Shifting the density of three strictly correlated dipoles on 9 sites of a triangular lattice

A finite lattice model has three dipoles, at most one per site. Along two unit vectors at 60°, the sites are A (2,0), B (1,1), C (2,1), D (0,2), E (1,2), F (2,2), G (0,3), H (1,3), J (1,4):

    A
   B C
  D E F
   G H
      J

The dipolar pair energy 216/r³ is rounded to w = 216, 42, 27, 12, 8, 5 at squared distances r² = 1, 3, 4, 7, 9, 13. For 0 ≤ x ≤ 0.5 the mean occupations are ρ = A 0.2, B 0.3, C 0.5 − x, D 0.2 + x, E 0.5, F 0.5 − x, G 0.4, H 0.4, J x. A plan is a mixture of configurations (lists of occupied sites) with these means, and V(x) is the least mean repulsion of any plan.

The pair energies are
    B   C   D   E   F   G   H   J
A 216 216  27  42  27  12  12   5
B     216 216 216  42  42  27   8
C          42 216 216  27  42  12
D             216  27 216  42  12
E                 216 216 216  27
F                      42 216  42
G                         216  42
H                             216

Lower bounds. For a potential u on the sites, let c be the least of repulsion minus summed u over the 84 configurations. Averaging over a plan gives V(x) ≥ c + Σ u_i ρ_i(x), a line of slope u_D + u_J − u_C − u_F. Each u below is optimal at the stated x, and a configuration that attains c is in brackets.
1. At x = 0, u = (30, 219, 234, 204, 552, 234, 204, 219, 0) has c = 285 − 816 = −531 (AEF) and Σuρ = 791.7 − 264x, so V ≥ 260.7 − 264x.
2. At x = 0.5, u = (4, 197, 34, 356, 371, 34, 367, 193, 0) has c = 255 − 727 = −472 (ADG) and Σuρ = 574.6 + 288x, so V ≥ 102.6 + 288x.
3. Lines 1 and 2 cross at x ≈ 0.29, where u = (0, 189, 60, 193, 397, 64, 223, 223, 15) has c = 270 − 620 = −350 (AEG) and Σuρ = 534.2 + 84x, so V ≥ 184.2 + 84x.
4. Lines 1 and 3 cross at x ≈ 0.22, where u = (0, 189, 189, 193, 526, 193, 223, 223, 15) has c = 270 − 749 = −479 (AEG) and Σuρ = 727.7 − 174x, so V ≥ 248.7 − 174x.
5. Lines 2 and 3 cross at x = 0.4, where u = (0, 178, 45, 337, 367, 45, 363, 204, 11) has c = 81 − 541 = −460 (ADH) and Σuρ = 576.1 + 258x, so V ≥ 116.1 + 258x.
6. Lines 1 and 4 cross at x ≈ 0.13, where u = (0, 174, 189, 189, 522, 204, 204, 204, 0) has c = 270 − 726 = −456 (AEG) and Σuρ = 710.7 − 204x, so V ≥ 254.7 − 204x.
7. Lines 3 and 5 cross at x ≈ 0.39, where u = (0, 174, 45, 181, 370, 52, 211, 211, 15) has c = 81 − 392 = −311 (ADH) and Σuρ = 490.7 + 99x, so V ≥ 179.7 + 99x.

Upper bounds. At both ends, and wherever the highest line changes, a plan attains it:
x = 0: 0.3 BFG + 0.2 AEF + 0.2 CDH + 0.2 CEH + 0.1 CEG costs 0.3·126 + 0.2·285 + 0.2·126 + 0.2·474 + 0.1·459 = 260.7.
Lines 1 and 6, x = 6/60 = 0.1: 0.3 BFG + 0.2 AEH + 0.2 CDH + 0.1 CEG + 0.1 CEJ + 0.1 DEF costs 0.3·126 + 0.2·270 + 0.2·126 + 0.1·459 + 0.1·255 + 0.1·459 = 234.3.
Lines 6 and 4, x = 6/30 = 0.2: 0.3 BFG + 0.2 AEH + 0.2 CDH + 0.2 DEJ + 0.1 CEG costs 0.3·126 + 0.2·270 + 0.2·126 + 0.2·255 + 0.1·459 = 213.9.
Lines 4 and 3, x = 64.5/258 = 0.25: 0.25 BFG + 0.25 CDH + 0.2 DEJ + 0.1 AEG + 0.1 AEH + 0.05 BEH + 0.05 EGJ costs 0.25·126 + 0.25·126 + 0.2·255 + 0.1·270 + 0.1·270 + 0.05·459 + 0.05·285 = 205.2.
Lines 3 and 7, x = 4.5/15 = 0.3: 0.3 DEJ + 0.2 BFG + 0.2 CDH + 0.1 AEG + 0.1 AEH + 0.1 BGH costs 0.3·255 + 0.2·126 + 0.2·126 + 0.1·270 + 0.1·270 + 0.1·285 = 209.4.
Lines 7 and 5, x = 63.6/159 = 0.4: 0.4 DEJ + 0.2 BGH + 0.1 ADH + 0.1 AEG + 0.1 BFG + 0.1 CDH costs 0.4·255 + 0.2·285 + 0.1·81 + 0.1·270 + 0.1·126 + 0.1·126 = 219.3.
Lines 5 and 2, x = 13.5/30 = 0.45: 0.45 DEJ + 0.25 BGH + 0.15 ADH + 0.05 AEG + 0.05 BFG + 0.05 CDG costs 0.45·255 + 0.25·285 + 0.15·81 + 0.05·270 + 0.05·126 + 0.05·285 = 232.2.
x = 0.5: 0.5 DEJ + 0.3 BGH + 0.1 ADG + 0.1 ADH costs 0.5·255 + 0.3·285 + 0.1·255 + 0.1·81 = 246.6.
Mixing neighbouring plans attains it in between, so V is exact throughout. Its greatest sag below its end-to-end chord is 48.45, and relative to that the largest gap was 48% with 2 lines, 16% with 3, 4.1% with 4 or 5 and 2.8% with 6.

At a kink two potentials are optimal, so their difference stops a combination of counts n from fluctuating:
x | slope | in every optimal plan
0.1 | −264 → −204 | 2n(GJ) + n(DH) − n(BC) = 1, and also n(ACF) = 1
0.2 | −204 → −174 | 19n(GH) + 15n(BJ) + 4n(DE) − 11n(F) = 23, and also n(GHJ) = 1
0.25 | −174 → 84 | n(CEF) = 1
0.3 | 84 → 99 | 4n(AJ) − n(BC) − 5n(E) = −1, and also n(BCE) = 1
0.4 | 99 → 258 | 163n(D) + 159n(G) + 11n(B) + 7n(AC) + 4n(E) + 3n(J) = 170, and also n(DG) = 1
0.45 | 258 → 288 | 2n(BD) + n(AEG) = 3
For any bias b between −174 and 84, V(x) − bx is least at x = 0.25.